Testing nine moments of two boson modes

The a are boson annihilation operators. Does any state have these means?
  (a) ⟨a₂⁴⟩ = 0.5, ⟨a₁a₂²⟩ = −0.1, ⟨a₁†a₁⟩ = 0.02, ⟨a₂†a₂⟩ = 0.9, ⟨a₁†a₁²⟩ = 0, ⟨a₂†²a₁⟩ = 0.14, ⟨a₁†²a₁²⟩ = 0.1, ⟨a₂†²a₂²⟩ = 1.18, ⟨a₁†a₁a₂²⟩ = 0.3
  (b) ⟨a₂⁴⟩ = 0, ⟨a₁a₂²⟩ = 0, ⟨a₁†a₁⟩ = 1.3, ⟨a₂†a₂⟩ = 0.65, ⟨a₁†a₁²⟩ = −0.2, ⟨a₂†²a₁⟩ = 0.1, ⟨a₁†²a₁²⟩ = 0.8, ⟨a₂†²a₂²⟩ = 0.2, ⟨a₁†a₁a₂²⟩ = 0
  (c) ⟨a₂⁴⟩ = −0.4, ⟨a₁a₂²⟩ = −0.3, ⟨a₁†a₁⟩ = 0.42, ⟨a₂†a₂⟩ = 1.46, ⟨a₁†a₁²⟩ = −0.3, ⟨a₂†²a₁⟩ = −0.3, ⟨a₁†²a₁²⟩ = 0.16, ⟨a₂†²a₂²⟩ = 0.36, ⟨a₁†a₁a₂²⟩ = −0.1
  (d) ⟨a₂⁴⟩ = 0.1, ⟨a₁a₂²⟩ = 0, ⟨a₁†a₁⟩ = 0.25, ⟨a₂†a₂⟩ = 0.55, ⟨a₁†a₁²⟩ = 0.2, ⟨a₂†²a₁⟩ = 0.2, ⟨a₁†²a₁²⟩ = 0.1, ⟨a₂†²a₂²⟩ = 0.2, ⟨a₁†a₁a₂²⟩ = −0.1

(a) For A = x₁·a₁ + x₂·a₁†a₁ + x₃·a₂†² + x₄·a₂² with real x, every state has ⟨A†A⟩ = xᵀMx ≥ 0. Here Mᵢⱼ is the real part of ⟨Oᵢ†Oⱼ⟩, for the operators O in A. The given means are real, so the adjoint of each operator has the same mean:
  M₁₁ = ⟨a₁†a₁⟩; M₁₂ = ⟨a₁†a₁²⟩; M₁₃ = ⟨a₁a₂²⟩; M₁₄ = ⟨a₂†²a₁⟩
  M₂₂ = ⟨a₁†a₁⟩ + ⟨a₁†²a₁²⟩; M₂₃ = ⟨a₁†a₁a₂²⟩; M₂₄ = ⟨a₁†a₁a₂²⟩
  M₃₃ = 2 + 4⟨a₂†a₂⟩ + ⟨a₂†²a₂²⟩; M₃₄ = ⟨a₂⁴⟩
  M₄₄ = ⟨a₂†²a₂²⟩
With the given numbers, M = [[0.02, 0, −0.1, 0.14], [0, 0.12, 0.3, 0.3], [−0.1, 0.3, 6.78, 0.5], [0.14, 0.3, 0.5, 1.18]]. No principal 2 × 2 minor is negative. Completing squares,
  50xᵀMx = (x₁ − 5x₃ + 7x₄)² + (3/2)(2x₂ + 5x₃ + 5x₄)² + (1/1106)(553x₃ + 45x₄)² − (16220/553)x₄².

The squared forms are independent, so a negative coefficient makes xᵀMx negative for some x, and no state has these means. For example, A = 3a₁ + 2a₁†a₁ − a₂² demands 13⟨a₁†a₁⟩ − 6⟨a₂†²a₁⟩ + 12⟨a₁†a₁²⟩ − 4⟨a₁†a₁a₂²⟩ + 4⟨a₁†²a₁²⟩ + ⟨a₂†²a₂²⟩ ≥ 0, but 13·0.02 − 6·0.14 − 4·0.3 + 4·0.1 + 1.18 = −0.2.

(b) With the given numbers, M = [[1.3, −0.2, 0, 0.1], [−0.2, 2.1, 0, 0], [0, 0, 4.8, 0], [0.1, 0, 0, 0.2]]. Completing squares,
  10xᵀMx = 48x₃² + (1/2)(x₁ + 2x₄)² + (1/21)(−2x₁ + 21x₂)² + (517/42)x₁².

No square has a negative coefficient, which proves nothing by itself. But the means are those of (a₁† + 3a₁†a₂† − 2a₁†² + a₂†²)|0⟩, of squared norm 20.

(c) With the given numbers, M = [[0.42, −0.3, −0.3, −0.3], [−0.3, 0.58, −0.1, −0.1], [−0.3, −0.1, 8.2, −0.4], [−0.3, −0.1, −0.4, 0.36]]. Completing squares,
  50xᵀMx = (3/7)(7x₁ − 5x₂ − 5x₃ − 5x₄)² + (1/357)(−110x₂ − 215x₃ + 51x₄)² + (5/8772)(−209x₂ + 688x₃)² − (6967/172)x₂².

No state has these means: A = a₁ + a₁†a₁ + a₂² demands 2⟨a₁†a₁⟩ + 2⟨a₂†²a₁⟩ + 2⟨a₁†a₁²⟩ + 2⟨a₁†a₁a₂²⟩ + ⟨a₁†²a₁²⟩ + ⟨a₂†²a₂²⟩ ≥ 0, but 2·0.42 + 2·(−0.3) + 2·(−0.3) + 2·(−0.1) + 0.16 + 0.36 = −0.04.

(d) With the given numbers, M = [[0.25, 0.2, 0, 0.2], [0.2, 0.35, −0.1, −0.1], [0, −0.1, 4.4, 0.1], [0.2, −0.1, 0.1, 0.2]]. Completing squares,
  20xᵀMx = (1/5)(5x₁ + 4x₂ + 4x₄)² + (1/5)(−13x₂ + 5x₃ + 2x₄)² + (1/83)(11x₂ + 83x₃)² − (2611/83)x₂².

No state has these means: A = a₁ − a₁†a₁ − a₂² demands 2⟨a₁†a₁⟩ − 2⟨a₂†²a₁⟩ − 2⟨a₁†a₁²⟩ + 2⟨a₁†a₁a₂²⟩ + ⟨a₁†²a₁²⟩ + ⟨a₂†²a₂²⟩ ≥ 0, but 2·0.25 − 2·0.2 − 2·0.2 + 2·(−0.1) + 0.1 + 0.2 = −0.2.